Temple's bound for H₄³⁺ as a piece of the triangular lattice

Nuclei 1–4, each of charge 1, are fixed in the xy plane at (0,1), (1,0), (3,0) and (4,1), with x in units of 1 and y in units of √3. An electron in ℝ³, at distances r₁, …, r₄ from them, has H = −½Δ − 1/r₁ − 1/r₂ − 1/r₃ − 1/r₄ in atomic units. We enclose its ground energy E from a trial function's mean ⟨H⟩ and variance σ².

Bounds are rounded outwards (lower ones down, upper ones up), and gaps come from the printed numbers. Each basis's ⟨H⟩ and Eckart's numerator are rounded up, and ρ and Eckart's denominator down.

The point group C₂v makes the sites within {1,4} and {2,3} equivalent. The distances, which the sums use unrounded, are
site | to 1 | to 2 | to 3 | to 4 | others' charge/distance, summed | ⟨H⟩ in its 1s orbital
1 | 0 | 2 | 3.46 | 4 | 1.04 | −1.51
2 | 2 | 0 | 2 | 3.46 | 1.29 | −1.73

The ground state has no node, so the group leaves it unchanged, and all trial functions below are invariant too. If ρ is at most the next level of that symmetry, then ⟨(H−E)(H−ρ)⟩ ≥ 0, so E ≥ ⟨H⟩ − σ²/(ρ − ⟨H⟩) once ⟨H⟩ < ρ. Birman–Schwinger with N Sturmian shells on each of the 4 sites and a bounded tail certifies these floors under the first three such levels:
N | lowest | second | third | time
2 | −2.26 | −1.97 | −1.30 | 20 ms
4 | −1.97 | −1.45 | −1.02 | 20 ms
6 | −1.94 | −1.39 | −0.988 | 30 ms
8 | −1.94 | −1.38 | −0.982 | 0.1 s
12 | −1.93 | −1.37 | −0.980 | 1.0 s
15 | −1.928 | −1.364 | −0.9788 | 3.5 s
So take ρ = −1.37.

As a first trial function u, add up
3e^(−0.6rᵢ²) + 2e^(−4rᵢ²) for i = 1,4;
e^(−0.12rᵢ²) + 10e^(−0.6rᵢ²) + 6e^(−4rᵢ²) for i = 2,3.
With T = −½Δ and V = T − H, normalized u has ⟨T⟩ = 0.585, ⟨V⟩ = 2.472, ‖Tu‖² = 1.1957, 2⟨Tu,Vu⟩ = 4.6235 and ⟨V²⟩ = 7.3317. So ⟨H⟩ is in [−1.888, −1.887] and σ² = ‖Hu‖² − ⟨H⟩² ≈ 1.1957 − 4.6235 + 7.3317 − 3.5620, from unrounded integrals, is at most 0.342, which gives E ≥ −1.888 − 0.342/0.517 ≥ −2.55.

Now give each site Gaussians with exponents 0.03×2.5ʲ, j = 0–31 for s, 1–10 for p, 1–6 for d and 2–4 for f, and keep their combinations of that symmetry; the interval integrals take 2.7 s. Temple uses the Ritz vector, and Lehmann's bound is Temple's maximized over the basis, which grows in j or in angular momentum, whichever gives the smaller σ². The split is the percentage of σ² within 0.1 of a site, from 0.1 to 1, and beyond 1 (uncertified).
basis | size | ⟨H⟩ | σ² ≤ | split | Temple | Lehmann | its gap/(−E)
s, j≤3 | 8 | −1.848 | 0.459 | 34/52/14 | −2.81 | −2.69 | 44%
s, j≤6 | 14 | −1.897 | 0.280 | 74/18/8 | −2.43 | −2.35 | 24%
s, j≤10 | 22 | −1.899 | 0.0857 | 54/20/26 | −2.07 | −2.06 | 8.4%
s, j≤15 | 32 | −1.8991 | 0.0440 | 11/38/51 | −1.983 | −1.978 | 4.1%
sp, j≤15 | 72 | −1.9256 | 0.00771 | 61/13/26 | −1.940 | −1.939 | 0.70%
sp, j≤20 | 82 | −1.92561 | 0.00352 | 14/29/57 | −1.9320 | −1.9313 | 0.30%
spd, j≤20 | 118 | −1.92656 | 0.000680 | 69/11/20 | −1.9278 | −1.9278 | 0.064%
spd, j≤25 | 128 | −1.926562 | 0.000262 | 20/29/51 | −1.92704 | −1.92699 | 0.022%
spdf, j≤25 | 152 | −1.926596 | 7.66×10⁻⁵ | 67/15/18 | −1.92674 | −1.92672 | 0.0064%
spdf, j≤31 | 164 | −1.9265968 | 3.13×10⁻⁵ | 20/37/43 | −1.926654 | −1.926641 | 0.0023%
In the last row Temple's bound is 3.13×10⁻⁵/0.557 ≈ 5.6×10⁻⁵ under ⟨H⟩, and beats the Sturmian floor −1.928.

Raising the top exponent from 7.3 to 286 divides σ² by 3.3 and lifts Temple's bound by 0.36, while the unrounded ⟨H⟩ moves by 0.001. A missing cusp costs variance in proportion to (charge × ψ)² at the site. The best ψ has |ψ| = 0.18 at {1,4} and |ψ| = 0.43 at {2,3}, which, counting every site, predicts shares of 15% and 85%; within 0.1 of the sites, the row s, j≤6 has 15% and 85%.

Leaving out some of the 164 functions moves the two unrounded bounds as follows:
left out | ⟨H⟩ rises by | Lehmann falls by
j>10 | 5.8×10⁻⁶ | 0.073
exponents up to 0.075 | 2.2×10⁻⁶ | 6.5×10⁻⁶
p | 0.0024 | 0.013
d | 0.00065 | 0.0028
f | 3.4×10⁻⁵ | 0.00027
those on {1,4} | 0.0091 | 0.0062
those on {2,3} | 0.073 | 0.092

The second level's floor from N = 2, −1.97, is under E itself and can't serve as ρ. With ρ = −1.45 from N = 4, Temple's last gap would be 6.6×10⁻⁵ in place of 5.6×10⁻⁵. Ignoring symmetry, ρ couldn't exceed the first excited level, about −1.603 (uncertified), which would widen the gap at least 1.7-fold. Lehmann's method with two levels under ρ = −0.979 gives E ≥ −1.926623. Its floor for the second level of this symmetry, with the second Ritz value, puts that level in [−1.361409, −1.361324], which is [0.56518, 0.56530] above E. By Eckart's inequality, at most (⟨H⟩ − E)/(ρ − E) ≤ 2.7×10⁻⁵/0.556 ≤ 4.9×10⁻⁵ of the last Ritz vector's squared norm lies outside the true state. Altogether −1.926623 ≤ E ≤ −1.9265968.